Effective mass along ∇z from the ground state's density, in a body-centred tetragonal lattice with space group I4

In the infinite continuum, H = −∇² + (∇²√ρ)/√ρ has ground state √ρ, where

ρ = 1 + 0.4 C₁ + 0.15 C₂
C₁ = cos x sin z + cos y sin z
C₂ = cos(2x + y) cos z + cos(x − 2y) cos z

The coordinates are the phases of the reciprocal basis vectors, in which ∇² = ∂x² + ∂y² + 0.75∂z². For small k along ∇z the lowest band is φ|k|². Bound φ = m/m*, which is also a mean-field condensate's superfluid fraction at this density.

Bounds are rounded outwards (lower ones down, upper ones up). Percentages come from the printed numbers.

For periodic u, the state √ρ exp(iκ(z + u)) has energy κ²J, where J = ⟨ρ|∇(z + u)|²⟩ is a mean over the cell. The best u is exact to order κ², so φ = min J/0.75. Subdividing the cell proves 0.14 ≤ ρ ≤ 1.86, so φ ≥ 0.14. By Cauchy–Schwarz, any conserved current also gives a lower bound. A uniform one gives φ ≥ 1/⟨1/ρ⟩ ≥ 0.87, and straight streamlines (Leggett) the mean of each line's harmonic mean, φ ≥ 0.89. At fixed z, ρ averages to 1, so no u(z) improves on φ ≤ 1.

Any u has a residual r = ∇·ρ∇(z + u), and correcting it would lower J by exactly ⟨r (−∇·ρ∇)⁻¹ r⟩. Replacing ρ there by its extremes puts the minimum between J − R/0.14 and J − R/1.86, where R = ⟨r (−∇²)⁻¹ r⟩. These 15 waves are needed, with −∇²f = tf:

wave | t | mean square
f₁ = cos x cos z + cos y cos z | 1.75 | 1/2
f₂ = cos(2x + y) sin z + cos(x − 2y) sin z | 5.75 | 1/2
f₃ = cos x cos y | 2 | 1/4
f₄ = sin 2z | 3 | 1/2
f₅ = cos 2x + cos 2y | 4 | 1
f₆ = cos x cos y cos 2z | 5 | 1/8
f₇ = cos x cos y sin 2z | 5 | 1/8
f₈ = cos 2x cos 2z + cos 2y cos 2z | 7 | 1/2
f₉ = cos 2x sin 2z + cos 2y sin 2z | 7 | 1/2
f₁₀ = cos 2x cos 2y | 8 | 1/4
f₁₁ = cos(3x + y) + cos(x − 3y) | 10 | 1
f₁₂ = cos 2x cos 2y cos 2z | 11 | 1/8
f₁₃ = cos(3x + y) cos 2z + cos(x − 3y) cos 2z | 13 | 1/2
f₁₄ = cos(3x − y) sin 2z + cos(x + 3y) sin 2z | 13 | 1/2
f₁₅ = cos(4x + 2y) sin 2z + cos(2x − 4y) sin 2z | 23 | 1/2

∇z·∇C₁ = 0.75 f₁ and ∇z·∇C₂ = −0.75 f₂. So u = 0 has r = 0.3 f₁ − 0.1125 f₂ and R = 0.3²×(1/2)/1.75 + 0.1125²×(1/2)/5.75 ≈ 0.026815, giving 0.744 ≤ φ ≤ 0.981, which gains nothing from below. Next vary u in f₁ and f₂.

−∇·(C₁∇f₁) = (3/4) f₄ + (5/2) f₇ + (7/8) f₉
−∇·(C₂∇f₁) = −(1/2) f₃ + (1/4) f₆ + (3/8) f₈ + f₁₀ + (3/4) f₁₁ + (7/4) f₁₂ + (9/8) f₁₃
−∇·(C₁∇f₂) = (3/2) f₃ + f₅ − (9/4) f₆ − (11/8) f₈ + 3 f₁₀ + (7/4) f₁₁ − (15/4) f₁₂ − (17/8) f₁₃
−∇·(C₂∇f₂) = (3/4) f₄ + (13/4) f₁₄ + (23/8) f₁₅

With coefficients c₁ and c₂, J = 0.75 − 0.3 c₁ + 0.1125 c₂ + 0.875 c₁² + 2.875 c₂². Near its minimum, u = 0.17 f₁ − 0.02 f₂ has J ≈ 0.7232 and
r = 0.0025 f₁ + 0.0025 f₂ + 0.02475 f₃ − 0.04875 f₄ + 0.008 f₅ − 0.024375 f₆ − 0.17 f₇ − 0.0205625 f₈ − 0.0595 f₉ − 0.0015 f₁₀ − 0.005125 f₁₁ − 0.074625 f₁₂ − 0.0456875 f₁₃ + 0.00975 f₁₄ + 0.008625 f₁₅.
Then R ≈ 0.001663 (its largest parts being 43% from f₇, 24% from f₄ and 15% from f₉), so 0.948 ≤ φ ≤ 0.964. The best u has the symmetry of ∇z·∇ρ, and all such waves up to a cutoff give:

symmetrized waves in u | J/0.75 ≤ | φ ≥ | φ ≤ | width/(1 − φ) | time
12 with t ≤ 5.75 | 0.9625 | 0.9567 | 0.9621 | 14% | 1 ms
29 with t ≤ 12 | 0.9617 | 0.9603 | 0.9616 | 3.4% | 21 ms
67 with t ≤ 22 | 0.96145 | 0.96132 | 0.96144 | 0.31% | 6 ms
151 with t ≤ 37.75 | 0.9614189 | 0.9614096 | 0.9614182 | 0.022% | 14 ms
337 with t ≤ 65.75 | 0.96141668 | 0.96141614 | 0.96141664 | 0.0013% | 53 ms

So 1.04013177 ≤ m*/m ≤ 1.04013232. Second order in ρ − 1 gives 1 − 0.026815/0.75, which is provably too high, by about 7.3% of 1 − φ. Along ∇x, φ lies in [0.9704, 0.9705], so that direction is lighter.

Changing the modulation gives:

ρ | second order | certified φ
1 + 0.2 C₁ + 0.075 C₂ | 0.9911 | [0.9909, 0.9910]
1 + 0.15 C₂ | 0.9985 | [0.9985, 0.9986]
1 + 0.4 C₁ | 0.9657 | [0.9633, 0.9634]